Is there a complete gap above band 1 of a rhombohedral lattice with space group R3̄m?

An atom in the infinite continuum has H = −∇² + V with

V = 0.8 [cos(x + z) + cos(y − z) + cos(x − y − z)].

The coordinates are the phases bᵢ·r of the conventional cell's reciprocal basis, so ∇² = ∂x² + ∂x∂y + ∂y² + 0.25∂z², with energies in units of ħ²b₁²/2m. Reciprocal vectors G = (h, j, l) have integer entries with j + l − h divisible by 3, and |G|² = h² + hj + j² + 0.25l². Bound Δ = min E₂(k) − max E₁(k), over the whole Brillouin zone of the primitive cell. Γ is the point k = 0.

Bounds are rounded outwards (lower ones down, upper ones up), and squared distances are rounded up. Percentages and bounds on Δ come from the printed numbers, unless marked “before rounding” or “by slope”.

Term by term, V ≥ v = −(0.8×3) = −2.4. Treated as separate oscillators (uncertified), the wells give Δ ≈ 1.1.

well at (in units of π) | per primitive cell | V | curvatures κ | quanta √(2κ) | lowest level
(0, 0, 1) | 1 | −2.40 | 0.600, 1.20, 1.20 | 1.10, 1.55, 1.55 | −0.30

Symmetry and time reversal leave 1/12 of the zone, a polyhedron with corners (5/12, 5/12, 0), (0, 0, 3/2), (0, 0, −3/2), (3/4, 0, −1/2), (1/4, 0, 3/2), (1/4, 0, −3/2), (2/3, 1/6, −1/2), (1/6, 1/6, 3/2) and (1/6, 1/6, −3/2), where |k|² ≤ 31/48. Plane waves up to a cutoff give upper bounds. On the rest H(k) ≥ d(G) = (|G| − |k|max)² − 2.4. If every d exceeds 0.7, subtracting Σ V|G⟩⟨G|V/(d − 0.7) over them (Schur) gives a lower matrix, whose levels below 0.7 are lower bounds at every k. Where a coarse search puts the edges, the two matrices give:

G² up to | waves | least d | E₁ at (0, 0, 3/2) | E₂ at (0, 0, 3/2)
4.25 | 27 | (√5 − 0.804)² − 2.4 ≈ −0.3 | ≤ −0.393, no lower bound | ≤ 0.158, no lower bound
7.25 | 69 | (√8 − 0.804)² − 2.4 ≈ 1.7 | [−0.485, −0.468] | [0.0347, 0.0443]
12 | 143 | (√13.25 − 0.804)² − 2.4 ≈ 5.6 | [−0.470973, −0.470928] | [0.042001, 0.042038]

With 143 waves, the symmetry points and corners show that Δ ≤ 0.043 + 0.471 = 0.514:

k | levels for V = 0 | E₁ | E₂
Γ | 0, 5/4 (×6) | [−0.672, −0.671] | [0.563, 0.564]
(1/2, 0, 1/2) | 5/16 (×2) | [−0.598, −0.597] | [0.154, 0.155]
(0, 1/2, 1) | 1/2 (×2) | [−0.531, −0.530] | [0.094, 0.095]
(0, 0, 3/2) | 9/16 (×2) | [−0.471, −0.470] | [0.042, 0.043]
(5/12, 5/12, 0) | 25/48 (×3) | [−0.540, −0.539] | [0.113, 0.114]
(3/4, 0, −1/2) | 5/8 (×3) | [−0.494, −0.493] | [0.078, 0.080]
(2/3, 1/6, −1/2) | 31/48 (×4) | [−0.501, −0.500] | [0.089, 0.090]

In between, use that H(k) − |k|² is affine in k. Cut the domain into seven cells and freeze the lowest state of each centre. Its energy is at least E₁ and convex in k, so the corners prove E₁ ≤ 0.084:

corners (worst 6 cells) | top Ritz value there
(5/12, 5/12, 0), (0, 0, 3/2), (0, 0, −3/2), (1/4, 0, −3/2) | −0.310, 0.084, −0.188, −0.193
(5/12, 5/12, 0), (0, 0, 3/2), (3/4, 0, −1/2), (1/4, 0, −3/2) | −0.410, 0.051, −0.336, −0.084
(5/12, 5/12, 0), (0, 0, 3/2), (3/4, 0, −1/2), (1/4, 0, 3/2) | −0.390, −0.178, −0.223, −0.318
(5/12, 5/12, 0), (0, 0, −3/2), (1/4, 0, −3/2), (1/6, 1/6, −3/2) | −0.193, −0.328, −0.419, −0.448
(5/12, 5/12, 0), (0, 0, 3/2), (1/4, 0, 3/2), (1/6, 1/6, 3/2) | −0.209, −0.319, −0.432, −0.446
(5/12, 5/12, 0), (3/4, 0, −1/2), (2/3, 1/6, −1/2), (1/6, 1/6, −3/2) | −0.412, −0.430, −0.472, −0.281

For E₂, cut the domain afresh, and in each cell add to the lower matrix a large multiple of the projector on the centre's lowest state. That has rank one, so the least eigenvalue μ is still at most E₂. For any point c, μ − |k − c|² is concave in k, so its least value at the corners bounds the whole cell. With rounded entries this gives E₂ ≥ −0.765:

corners (worst 6 cells) | μ there | c | squared distance to c | least difference
(5/12, 5/12, 0), (0, 0, 3/2), (0, 0, −3/2), (1/4, 0, −3/2) | 0.096, −0.217, −0.149, −0.150 | (0.12, 0, 0.04) | 0.386, 0.548, 0.608, 0.610 | −0.765
(5/12, 5/12, 0), (0, 0, 3/2), (3/4, 0, −1/2), (1/4, 0, −3/2) | 0.113, −0.191, 0.033, −0.165 | (0.12, 0, 0.02) | 0.386, 0.562, 0.465, 0.595 | −0.760
(5/12, 5/12, 0), (0, 0, 3/2), (3/4, 0, −1/2), (1/4, 0, 3/2) | 0.040, −0.100, −0.069, −0.055 | (0.37, 0, 0.52) | 0.263, 0.377, 0.405, 0.255 | −0.477
(5/12, 5/12, 0), (0, 0, 3/2), (1/4, 0, 3/2), (1/6, 1/6, 3/2) | −0.021, −0.010, 0.032, 0.037 | (0.21, 0.21, 0.74) | 0.266, 0.277, 0.182, 0.151 | −0.287
(5/12, 5/12, 0), (0, 0, −3/2), (1/4, 0, −3/2), (1/6, 1/6, −3/2) | −0.016, −0.008, 0.026, 0.042 | (0.21, 0.21, −0.74) | 0.266, 0.277, 0.182, 0.151 | −0.285
(5/12, 5/12, 0), (3/4, 0, −1/2), (1/4, 0, −3/2), (1/6, 1/6, −3/2) | 0.020, 0.060, 0.003, 0.018 | (0.33, 0.2, −0.77) | 0.222, 0.151, 0.196, 0.167 | −0.202

Conversely, E₁ ≥ −0.470973 at (0, 0, 3/2) and E₂ ≤ 0.042038 there too, so Δ ≤ 0.513011. The slack is the distance to that, as a share of its size. Now bisect the worst cell repeatedly, each half keeping its parent's bound if that is better. Here the corner values and distances aren't rounded. For comparison, the last column uses only that √(E + 2.4) has slope at most 1 in k, with at least as many cells.

cells | max E₁ ≤ | min E₂ ≥ | Δ ≥ | slack | time | Δ ≥, by slope
7 + 7 | 0.084 | −0.762 | −0.846 | 265% | 0.2 s | −4.814
40 + 40 | −0.348 | −0.089 | 0.259 | 50% | 1.5 s | −1.682
200 + 200 | −0.459 | 0.041 | 0.500 | 2.5% | 6.2 s | −0.556
800 + 200 | −0.47092 | 0.04126 | 0.51218 | 0.16% | 10 s | −0.043

So 0.51218 ≤ Δ ≤ 0.513011, and the gap is complete. Before rounding, the cutoff's uncertainty in the two levels behind the upper bound makes up 9.8% of this interval. Discarding the cells whose bounds rule them out puts the maximum within 0.19 of (0, 0, 3/2), up to symmetry. The oscillator estimate is about 2.1 times the gap.

The same proof at other depths gives:

V scaled by | max E₁ | min E₂ | Δ
0.25 | [0.469, 0.492] | [0.374, 0.376] | [−0.118, −0.093]
0.5 | [0.212, 0.224] | [0.359, 0.365] | [0.135, 0.153]
0.75 | [−0.114, −0.104] | [0.225, 0.230] | [0.329, 0.344]
1 | [−0.470973, −0.47092] | [0.04126, 0.042038] | [0.51218, 0.513011]

The gap opens between 0.25 and 0.5 times this depth.